A copper complex with 15 nuclei, in a field

An electron spin 1/2 has H = 100 Sᶻ + Σ A S·I (model values, MHz) with 1 × ⁶³Cu (I = 3/2, A = 60), 2 × ¹H (I = 1/2, A = 30), 4 × ¹H (I = 1/2, A = 6) and 8 × ¹H (I = 1/2, A = −1). Bound the lowest energy E at M = Sᶻ + Σ Iᶻ = −4, 0 and 3.

Bounds are rounded outwards (lower ones down, upper ones up), and the pieces' minima and the coefficients in Hψ/ψ are rounded down. Gains and percentages come from the printed bounds.

A star of bonds has no sign problem, so by Perron–Frobenius each group's total spin K is maximal in the lowest state, K = (3/2, 1, 2, 4). Give each a piece A S·K + βSᶻ − μm, with m = Sᶻ + Kᶻ. These sum to H − μM if Σβ = 100 + 3μ, and then E ≥ μM + the sum of their minima. Their lower Breit–Rabi levels are −A/4 − μm − ½√(A²(K+½)² + 2Aβm + β²), or AK/2 ± β/2 − μm in the stretched states m = ±(K+½). With μ = 0, β = (61, 34, 5, 0) gives E ≥ −94.752 − 39.908 − 10.720 − 2.000 = −147.38 at every M.

Barta's bound is E ≥ min Hψ/ψ for any ψ > 0, with the off-diagonal elements made negative. View a group as 2K qubits with n up, and take ψ = Π zⁿ. To the diagonal energy, flip-flops add −Σ|A|z(2K − n)/2 with the electron up, and −Σ|A|n/(2z) with it down.

M = −4. The basis state Sᶻ = −1/2, Kᶻ = (3/2, 1, −2, −4) gives E ≤ −(100 + 60×3/2 + 30×1 − 6×2 + 1×4)/2 = −106. With μ = −8 the minima are:
  A = 60, β = 47.6, at m = 1: −15 + 8 − ½√(120² + 5712 + 47.6²) ≥ −81.796
  A = 30, β = 28.9, at m = 1/2: −7.5 + 4 − ½√(45² + 867 + 28.9²) ≥ −34.026
  A = 6, β = 11.2, at m = −5/2 (stretched): 6 − 5.6 − 20 ≥ −19.600
  A = −1, β = −11.7, at m = −9/2 (stretched): −2 + 5.85 − 36 ≥ −32.150
So E ≥ −81.796 − 34.026 − 19.600 − 32.150 + 32 = −135.572. With z = (1.4, 1.4, 0.13, 0.019), Hψ/ψ is at least:
  electron up, Σn = 4: −183.636 + 72n₁ + 36n₂ + 3.39n₃ − 0.491n₄, least at (0, 0, 0, 4): −185.6
  electron down, Σn = 5: 14 − 51.429n₁ − 25.715n₂ − 26.077n₃ − 25.816n₄, least at (3, 0, 2, 0): −192.441
So E ≥ −192.441 by Barta. Diagonalizing 71 states certifies [−122.0217, −122.0216], with ⟨Kᶻ⟩ ≈ (1.42, 0.97, −1.97, −4.00).

M = 0. The basis state Sᶻ = −1/2, Kᶻ = (3/2, 1, 2, −4) gives E ≤ −(100 + 60×3/2 + 30×1 + 6×2 + 1×4)/2 = −118. With μ = −1 the minima are:
  A = 60, β = 60.5, at m = 1: −15 + 1 − ½√(120² + 7260 + 60.5²) ≥ −93.562
  A = 30, β = 34, at m = 1/2: −7.5 + 0.5 − ½√(45² + 1020 + 34²) ≥ −39.408
  A = 6, β = 6.1, at m = 3/2: −1.5 + 1.5 − ½√(15² + 109.8 + 6.1²) ≥ −9.644
  A = −1, β = −3.6, at m = −9/2 (stretched): −2 + 1.8 − 4.5 ≥ −4.700
So E ≥ −93.562 − 39.408 − 9.644 − 4.700 = −147.314. With z = (1.4, 1.4, 1.4, 1), Hψ/ψ is at least:
  electron up, Σn = 8: −202.8 + 72n₁ + 36n₂ + 7.2n₃, least at (0, 0, 0, 8): −202.8
  electron down, Σn = 9: 14 − 51.429n₁ − 25.715n₂ − 5.143n₃, least at (3, 2, 4, 0): −212.289
So E ≥ −212.289 by Barta. Diagonalizing 118 states certifies [−132.3221, −132.3220], with ⟨Kᶻ⟩ ≈ (1.45, 0.99, 2.00, −4.00).

M = 3. The basis state Sᶻ = −1/2, Kᶻ = (3/2, 1, 2, −1) gives E ≤ −(100 + 60×3/2 + 30×1 + 6×2 + 1×1)/2 = −116.5. With μ = 0.3 the minima are:
  A = 60, β = 59, at m = 1: −15 − 0.3 − ½√(120² + 7080 + 59²) ≥ −94.296
  A = 30, β = 33, at m = 1/2: −7.5 − 0.15 − ½√(45² + 990 + 33²) ≥ −39.682
  A = 6, β = 4.9, at m = 3/2: −1.5 − 0.45 − ½√(15² + 88.2 + 4.9²) ≥ −11.132
  A = −1, β = 4, at m = −3/2: 0.25 + 0.45 − ½√(4.5² + 12 + 4²) ≥ −2.774
So E ≥ −94.296 − 39.682 − 11.132 − 2.774 + 0.9 = −146.984. With z = (1.5, 1.5, 3, 25), Hψ/ψ is at least:
  electron up, Σn = 11: −330 + 75n₁ + 37.5n₂ + 12n₃ + 12n₄, least at (0, 0, 4, 7): −198
  electron down, Σn = 12: 14 − 50n₁ − 25n₂ − 4n₃ + 0.48n₄, least at (3, 2, 4, 3): −200.56
So E ≥ −200.56 by Barta. Diagonalizing 91 states certifies [−131.0368, −131.0367], with ⟨Kᶻ⟩ ≈ (1.45, 0.99, 2.00, −1.00).

Each bound's distance from the upper end of E's enclosure, relative to that end's gain below the basis state. The last two bounds optimize a log ψ that is quadratic in the n's:
M | gain | pieces | Barta | quadratic, lower | quadratic, upper
−4 | 16.0216 | 85% | 440% | −122.41 (2.4%) | −122.0200 (<0.01%)
0 | 14.322 | 105% | 558% | −132.65 (2.3%) | −132.3220 (<0.01%)
3 | 14.5367 | 110% | 478% | −131.85 (5.6%) | −131.0347 (0.014%)